Heat-bath dynamics of a solid-on-solid interface between two walls

Each site of an infinite chain has a height from 0 to 3. A configuration's weight has a factor 1/2 for each step of size 1, 1/4 for each step of size 2, 1/8 for each step of size 3 and 2 for each site of height 0. At rate 1 each site is redrawn given all the others. Bound the generator's gap Δ in equilibrium.

All bounds are rounded outwards (lower ones down, upper ones up). The percentage width comes from the printed bounds, as does the percentage after “at least”, which is rounded down.

Minus the generator is H = Σhᵢ, with projectors hᵢ = 1 − (conditional average over site i). In each context, with a dot for that site, the odds of 0:1:2:3 are
128:16:4:1 in 0·0
32:16:4:1 in 0·1 1·0
8:4:4:1 in 0·2 2·0
2:1:1:1 in 0·3 3·0
8:16:4:1 in 1·1
2:4:4:1 in 1·2 2·1
1:2:2:2 in 1·3 3·1
1:2:8:2 in 2·2
1:2:8:8 in 2·3 3·2
1:2:8:32 in 3·3

Path coupling gives Δ ≥ κ if a one-site difference between two copies always heals faster, by κ, than it spreads. The difference heals at rate 1, and spreads at the total variation by which it shifts a neighbour's law. When the site beyond is 0, 1, 2, 3, that is:
difference | either side | worst total
0/1 | 2016/7897, 504/1537, 54/187, 9/35 | 1008/1537
0/2 | 984/2533, 246/583, 105/221, 42/95 | 210/221
0/3 | 342/745, 177/371, 177/323, 117/215 | 354/323
1/2 | 180/901, 90/319, 45/143, 36/133 | 90/143
1/3 | 81/265, 81/203, 81/209, 138/301 | 276/301
2/3 | 12/85, 15/77, 66/247, 264/817 | 528/817
So κ = 1 − 354/323 = −31/323, which fails.

H² is H plus anticommutators, and only nearby ones can be negative. They obey {hᵢ,hⱼ} ≥ −c(hᵢ + hⱼ), with c the largest canonical correlation below 1 between the two sites, given the rest. The leading cases, one for each nonzero value:
context | joint weights | c²
0··0 | [[256,32,8,2], [32,16,4,1], [8,4,4,1], [2,1,1,1]] | 0.117
0··1 | [[128,64,16,4], [16,32,8,2], [4,8,8,2], [1,2,2,2]] | 0.143
0··2 | [[128,64,64,16], [16,32,32,8], [4,8,32,8], [1,2,8,8]] | 0.162
0··3 | [[128,64,64,64], [16,32,32,32], [4,8,32,32], [1,2,8,32]] | 0.169
1··1 | [[32,16,4,1], [16,32,8,2], [4,8,8,2], [1,2,2,2]] | 0.173
1··2 | [[32,16,16,4], [16,32,32,8], [4,8,32,8], [1,2,8,8]] | 0.192
1··3 | [[32,16,16,16], [16,32,32,32], [4,8,32,32], [1,2,8,32]] | 0.197
2··2 | [[8,4,4,1], [4,8,8,2], [4,8,32,8], [1,2,8,8]] | 0.209
2··3 | [[8,4,4,4], [4,8,8,8], [4,8,32,32], [1,2,8,32]] | 0.213
3··3 | [[2,1,1,1], [1,2,2,2], [1,2,8,8], [1,2,8,32]] | 0.226
So c ≤ 0.476: H² ≥ (1 − 2c)H gives Δ ≥ 0.048.

The transfer matrix on 0, 1, 2, 3 is [[16,4,2,1], [8,8,4,2], [4,4,8,4], [2,2,4,8]]/8. From 32x⁴ − 160x³ + 249x² − 144x + 27 = 0 its top eigenvalue is 2.678, with left vector (1, 0.4398, 0.3532, 0.2453) and right (1, 0.8797, 0.7064, 0.4906). Unrounded, these give P(00) = 0.425, P(01) = 0.0935, P(02) = 0.0375, P(03) = 0.0130, P(10) = 0.0935, P(11) = 0.0822, P(12) = 0.0330, P(13) = 0.0115, P(20) = 0.0375, P(21) = 0.0330, P(22) = 0.0530, P(23) = 0.0184, P(30) = 0.0130, P(31) = 0.0115, P(32) = 0.0184, P(33) = 0.0256, which add up to 1 before rounding.

Upper bounds. A test function Σₓe^(ikx)uₓ gives Δ ≤ f/S, its Dirichlet form over its variance, per site. Below, [w] is 1 where the string w occurs and 0 elsewhere. For u = [00] at k = 0, f sums probability × rate × |change|² over one direction of each move that contributes: 0(1→0)0 0.0397 × 128/149 × 4; 0(1→0)1 0.0349 × 32/53 × 1; 0(1→0)2 0.0140 × 8/17 × 1; 0(1→0)3 0.00487 × 2/5 × 1; 0(2→0)0 0.00992 × 128/149 × 4; 0(2→0)1 0.00873 × 32/53 × 1; 0(2→0)2 0.0140 × 8/17 × 1; 0(2→0)3 0.00487 × 2/5 × 1; 0(3→0)0 0.00248 × 128/149 × 4; 0(3→0)1 0.00218 × 32/53 × 1; 0(3→0)2 0.00350 × 8/17 × 1; 0(3→0)3 0.00487 × 2/5 × 1; 1(1→0)0 0.0349 × 32/53 × 1; 1(2→0)0 0.00873 × 32/53 × 1; 1(3→0)0 0.00218 × 32/53 × 1; 2(1→0)0 0.0140 × 8/17 × 1; 2(2→0)0 0.0140 × 8/17 × 1; 2(3→0)0 0.00350 × 8/17 × 1; 3(1→0)0 0.00487 × 2/5 × 1; 3(2→0)0 0.00487 × 2/5 × 1; 3(3→0)0 0.00487 × 2/5 × 1. S is the Fourier sum of the covariances at all distances, and both come from unrounded values. The best few distinct bounds from each length of string, with k the best multiple of π/2 or π/3 for each u:
u | mean | covariance at distance 0, 1, … | k | S | f | Δ ≤
height | 0.710 | 0.901, 0.443, 0.218 | 0 | 2.64 | 0.548 | 0.208
[0] | 0.569 | 0.245, 0.101, 0.0456 | 0 | 0.62250 | 0.17056 | 0.274
[0] − [2] | 0.427 | 0.529, 0.221, 0.100 | 0 | 1.355 | 0.3641 | 0.269
[0] − [3] | 0.501 | 0.387, 0.174, 0.0831 | 0 | 1.06 | 0.252 | 0.238
[00] | 0.425 | 0.244, 0.137, 0.0564 | 0 | 0.7285 | 0.2757 | 0.379
[33] | 0.0256 | 0.0249, 0.00890, 0.00291 | 0 | 0.05271 | 0.03165 | 0.601
Optimizing u on 2, 3, 4 sites (12, 48, 192 parameters, 0.1 s) gives Δ ≤ 0.206, 0.205, 0.204 at k = 0.

Lower bounds. Let εₘ be the least nonzero level of m consecutive terms with the worst fixed boundary. Terms more than 1 apart commute, so their products are ≥ 0, and ‖h‖ ≤ 1. Squaring the block and adding its translates, as Knabe did, then gives Δ ≥ (mεₘ − 1)/(m − 1). Gosset and Mozgunov's weights j(m + 1 − j) on the terms give (25/21)(ε₄ − 1/5) at m = 4. A semidefinite program also finds a γ for which H² − γH splits into positive m-term pieces and positive distant products, so Δ ≥ γ.
m | largest matrix | εₘ ≥ | that boundary | Knabe | Gosset–Mozgunov | unknowns in the program | γ | seconds
2 | 16 | 0.5241 | 3…3 | 0.0482 | 0.0482 | 96 | 0.148 | 0.08
3 | 64 | 0.3537 | 3…3 | 0.0305 | 0.0745 | 1920 | 0.175 | 3
4 | 256 | 0.2808 | 3…3 | 0.0410 | 0.0961 | – | not run | 0.5

So 0.175 ≤ Δ ≤ 0.204, a width of 14% of the upper bound. The level ε₄ exceeds Δ by at least 37%.